Weighted cluster bounds for the Hubbard model with exchange on a two-dimensional net with pentagons, 8-rings and five sites per cell at n = 1

Spin-½ electrons move on an infinite two-dimensional lattice with sites A, B, C, D and E in each cell. Each cell's bonds, with the far end's cell offset in brackets, are of four types:
  α: A–C, B–E
  β: A–D, B–D
  γ: C–E
  δ: B–A(0,1), A–B(1,1)
Coordination numbers are 4 for A and B, and 2 for C, D and E.

  H = Σ_bonds [−t T_ij + J S_i·S_j] + Σ_sites U d_i,

with T_ij = Σ_σ (c†_iσ c_jσ + h.c.), n_i = n_i↑ + n_i↓, d_i = n_i↑ n_i↓ and S_i the spin at i. Here t = 1, J = 0.4 and U = 1. There is n = 1 electron per site, and e is the ground-state energy per site. How well do clusters of 2 to 8 sites bound e from below?

Bounds are rounded outwards (lower ones down, upper ones up), and levels are rounded down unless marked “about”. Unless stated otherwise, gaps and percentages come from the printed numbers.

Single bonds. Sharing each site's terms equally among its bonds writes H − μ Σ n_i, with μ = 0.5, as a sum of two-site operators h.
  α, 2 per cell (1 = A, 2 = C): h = −T_12 + 0.4 S_1·S_2 + 0.25 d_1 + 0.5 d_2 − 0.125 n_1 − 0.25 n_2. With N = 0 to 4 electrons the lowest levels are 0, −0.1875 − 0.0625√257 ≥ −1.1895, −2.3658, −0.1875 − 0.0625√257 ≥ −1.1895 and 0.
  β, 2 per cell (1 = A, 2 = D): the same h as α.
  γ, 1 per cell (1 = C, 2 = E): h = −T_12 + 0.4 S_1·S_2 + 0.5(d_1 + d_2) − 0.25(n_1 + n_2). The levels are 0, −1.25, −0.4 − 0.4√26 ≥ −2.4397, −1.25 and 0.
  δ, 2 per cell (1 = B, 2 = A): h = −T_12 + 0.4 S_1·S_2 + 0.25(d_1 + d_2) − 0.125(n_1 + n_2). The levels are 0, −1.125, −2.2939, −1.125 and 0.
A cell has ⟨Σ n_i⟩ = 5, so e ≥ [2 × (−2.3658) + 2 × (−2.3658) − 2.4397 + 2 × (−2.2939) + 0.5 × 5]/5 ≥ −2.7982.

Upper bounds come from trial states. Uncorrelated sites, filled at random so as to minimize just the on-site terms, have energy 0. A Hartree–Fock state with no appreciable local spins and about equal densities on equivalent sites gives e ≤ −1.2276. Separate strips holding 13/14 of the bonds, in matrix-product states of bond dimension 50, give e ≤ −1.1750. A gap is the distance from a lower bound to −1.2276, relative to the energy 1.2276 gained over the uncorrelated sites.

Anderson's clusters. Averaging a ground state over the lattice's symmetries keeps its energy and gives equivalent terms equal means. The equivalent sites are A ~ B and C ~ E. So if a cluster operator h has the same total coefficient, for each type of term, as one cell of H − μ Σ n_i, then 5e − 5μ = ⟨h⟩, which is at least the lowest level λ of h over all sectors of particle number and Sᶻ. Each bound has its own best μ, and a cluster's means refer to a mixture of the lowest states of h with the right density. Several clusters (I, II, …) may share h, and then their λ add. In equal sharing, each of them counts once for every symmetric copy that it has per cell. The table gives the lower bound on e when each total is shared equally, and when the shares are optimized. Sites are named by position, so B10 is site B of cell (1,0).
row | sites | shape | bonds | largest sector | equal weights | optimized | gap | seconds
(a) | A00 C00 D00; A00 C00 E00; A00 C00 B11 | path; path; path | 1α 1β; 1α 1γ; 1α 1δ | 9 | −2.1423 | −2.0823 | 70% | 0.2
(b) | A00 C00 E00; A00 D00 B11 | path; path | 1α 1γ; 1β 1δ | 9 | −1.9769 | −1.9303 | 57% | 0.1
(c) | A00 C00 D00 E00; A00 C00 D00 B11 | path; star | 1α 1β 1γ; 1α 1β 1δ | 36 | −1.7527 | −1.6146 | 32% | 0.3
(d) | A00 C00 D00 E00; A00 C00 E00 B11 | path; path | 1α 1β 1γ; 1α 1γ 1δ | 36 | −2.0920 | −2.0801 | 69% | 0.3
(e) | A00 C00 D00 E00 B11 | tree | 1α 1β 1γ 1δ | 100 | −1.6228 | −1.6039 | 31% | 0.1
(f) | A00 B00 C00 D00 E00 A01 | 5-ring, one dangling site | 2α 2β 1γ 1δ | 400 | −1.7168 | −1.5544 | 27% | 0.6
(g) | A00 A11 B11 C11 D11 E11 A12 | 5-ring, two dangling sites | 2α 2β 1γ 2δ | 1225 | −1.4943 | −1.3832 | 13% | 2
(h) | A00 B10 A11 B11 C11 D11 E11 A12 | 5-ring, three dangling sites | 2α 2β 1γ 3δ | 4900 | −1.4289 | −1.3767 | 12% | 10
With equal weights (d) and (f) each lose to some smaller cluster. Optimized, (g) with 7 sites beats every equal-weight row.

Number the sites as listed, from 1. Row (b) has bonds α 12, γ 23 in I and β 12, δ 13 in II. Its optimized weights, at μ = 0.5, round to
  h on I = −2 T_12 − T_23 + 0.8 S_1·S_2 + 0.4 S_2·S_3 + 0.22 d_1 + 2.03 d_2 − 0.03 d_3 − 0.11 n_1 − 1.02 n_2 + 0.02 n_3.
  h on II = −2 T_12 − 2 T_13 + 0.8 S_1·S_2 + 0.8 S_1·S_3 + 2.73 d_1 − 0.95 d_3 + d_2 − 1.37 n_1 + 0.48 n_3 − 0.5 n_2.
With 0, 1, 2, … electrons the lowest levels are about 0.00, −2.84, −5.382, −5.378, −5.374, −2.83, 0.00 on I; 0.00, −3.62, −6.776, −6.773, −6.770, −3.62, 0.00 on II. The proved minima give e ≥ [−5.3823 − 6.7756 + 0.5 × 5]/5 ≥ −1.9316. A separate certificate, not shown, has less rounded coefficients, and its own minima over all particle numbers give −1.9303.

Row (e) has bonds α 12, β 13, γ 24, δ 15. Its optimized weights, at μ = 0.5, round to
  h = −2 T_12 − 2 T_13 − T_24 − 2 T_15 + 0.8 S_1·S_2 + 0.8 S_1·S_3 + 0.4 S_2·S_4 + 0.8 S_1·S_5 + 2.94 d_1 − 0.94 d_5 + 1.84 d_2 + 0.16 d_4 + d_3 − 1.47 n_1 + 0.47 n_5 − 0.92 n_2 − 0.08 n_4 − 0.5 n_3.
The levels are about 0.00, −4.48, −8.49, −9.57, −10.519, −10.519, −10.519, −9.57, −8.49, −4.48, 0.00. The proved minimum gives e ≥ [−10.5193 + 0.5 × 5]/5 ≥ −1.6039.

Row (f) has bonds α 13 25, β 14 24, γ 35, δ 26. Its optimized weights, at μ = 0.41, round to
  h = −0.47 T_13 − 1.53 T_25 − 0.2 T_14 − 1.8 T_24 − T_35 − 2 T_26 + 0.16 S_1·S_3 + 0.64 S_2·S_5 − 0.26 S_1·S_4 + 1.06 S_2·S_4 + 0.4 S_3·S_5 + 0.8 S_2·S_6 − 0.07 d_1 + 1.77 d_2 + 0.3 d_6 + 0.86 d_3 + 1.14 d_5 + d_4 + 0.06 n_1 − 0.54 n_2 − 0.34 n_6 − 0.34 n_3 − 0.48 n_5 − 0.41 n_4.
The levels are about 0.00, −3.61, −7.13, −8.39, −9.50, −9.824, −9.822, −9.818, −9.63, −8.32, −6.86, −3.07, 0.90. The proved minimum gives e ≥ [−9.8243 + 0.41 × 5]/5 ≥ −1.5549. A separate certificate with less rounded coefficients gives −1.5544.

Row (g) has bonds α 24 36, β 25 35, γ 46, δ 13 37. In its certificate, at μ = 0.15, h is the sum over rows of the coefficient times the average of the operators.
operators | equal share | mean at equal shares (uncertified) | optimized coefficient, rounded
T_ij on α bonds, total −2:
  T_24 | 1/2 | 0.88 | −0.6
  T_36 | 1/2 | 0.69 | −1.4
T_ij on β bonds, total −2:
  T_25 | 1/2 | 1.64 | −0.43
  T_35 | 1/2 | 0.69 | −1.57
d_i on A and B, total 2:
  d_1, d_7 | 1/2 | 0.11 | −0.03
  d_2 | 1/4 | 0.25 | 0.29
  d_3 | 1/4 | 0.23 | 1.74
d_i on C and E, total 2:
  d_4 | 1/2 | 0.21 | 0.9
  d_6 | 1/2 | 0.21 | 1.1
S_i·S_j on α bonds, total 0.8:
  S_2·S_4 | 1/2 | −0.10 | 0.19
  S_3·S_6 | 1/2 | −0.06 | 0.61
S_i·S_j on β bonds, total 0.8:
  S_2·S_5 | 1/2 | −0.33 | −0.1
  S_3·S_5 | 1/2 | −0.06 | 0.9
n_i on A and B, total −0.3:
  n_1, n_7 | 1/2 | 0.88 | 0.02
  n_2 | 1/4 | 1.08 | 0.11
  n_3 | 1/4 | 1.02 | −0.43
n_i on C and E, total −0.3:
  n_4 | 1/2 | 1.02 | −0.1
  n_6 | 1/2 | 1.04 | −0.2
The terms that leave no choice add −T_46 − 2(T_13 + T_37)/2 + d_5 + 0.4 S_4·S_6 + 0.8(S_1·S_3 + S_3·S_7)/2 − 0.15 n_5.
The levels are about 0.00, −2.90, −5.65, −6.61, −7.44, −7.665, −7.669, −7.666, −7.663, −7.34, −6.98, −5.31, −3.51, −0.10, 3.50. The proved minimum gives e ≥ [−7.6689 + 0.15 × 5]/5 ≥ −1.3838. A separate certificate with less rounded coefficients gives −1.3832. Equal weights let ⟨T_25⟩ exceed ⟨T_35⟩ by 0.95, and the optimum brings both to about 1.23.

Reweighting (g) gains 0.1111, or 42% of its gap at equal weights. By the unrounded bounds of separate runs, reweighting only T_ij gives 72% of that gain, only S_i·S_j gives 53%, only d_i gives 15% and only n_i gives 10%. Reweighting all but T_ij gives 76%, all but S_i·S_j gives 97%, all but d_i gives 87% and all but n_i gives 98%.

The gap 0.1556 of (g) splits among the terms of H by the difference of their uncertified means:
term | coefficient per site | mean in the bound | in the best trial state | part of the gap
T_ij on α bonds | −0.4 | 0.7533 | 0.7843 | −0.0124
T_ij on β bonds | −0.4 | 1.2291 | 1.1050 | 0.0496
T_ij on γ bonds | −0.2 | 1.6319 | 1.6616 | −0.0059
T_ij on δ bonds | −0.4 | 0.9446 | 0.8282 | 0.0466
d_i on A and B | 0.4 | 0.1951 | 0.2349 | 0.0159
d_i on C and E | 0.4 | 0.1958 | 0.2657 | 0.0280
d_i on D | 0.2 | 0.2308 | 0.2497 | 0.0038
S_i·S_j on α bonds | 0.16 | −0.0739 | −0.0577 | 0.0026
S_i·S_j on β bonds | 0.16 | −0.1935 | −0.1145 | 0.0126
S_i·S_j on γ bonds | 0.08 | −0.3538 | −0.2588 | 0.0076
S_i·S_j on δ bonds | 0.16 | −0.1083 | −0.0643 | 0.0070
These approximate parts add up to 0.1554.

Result: −1.3767 ≤ e ≤ −1.2276, a gap of 12%. The lower bound comes from row (h), by a separate certificate that is not shown.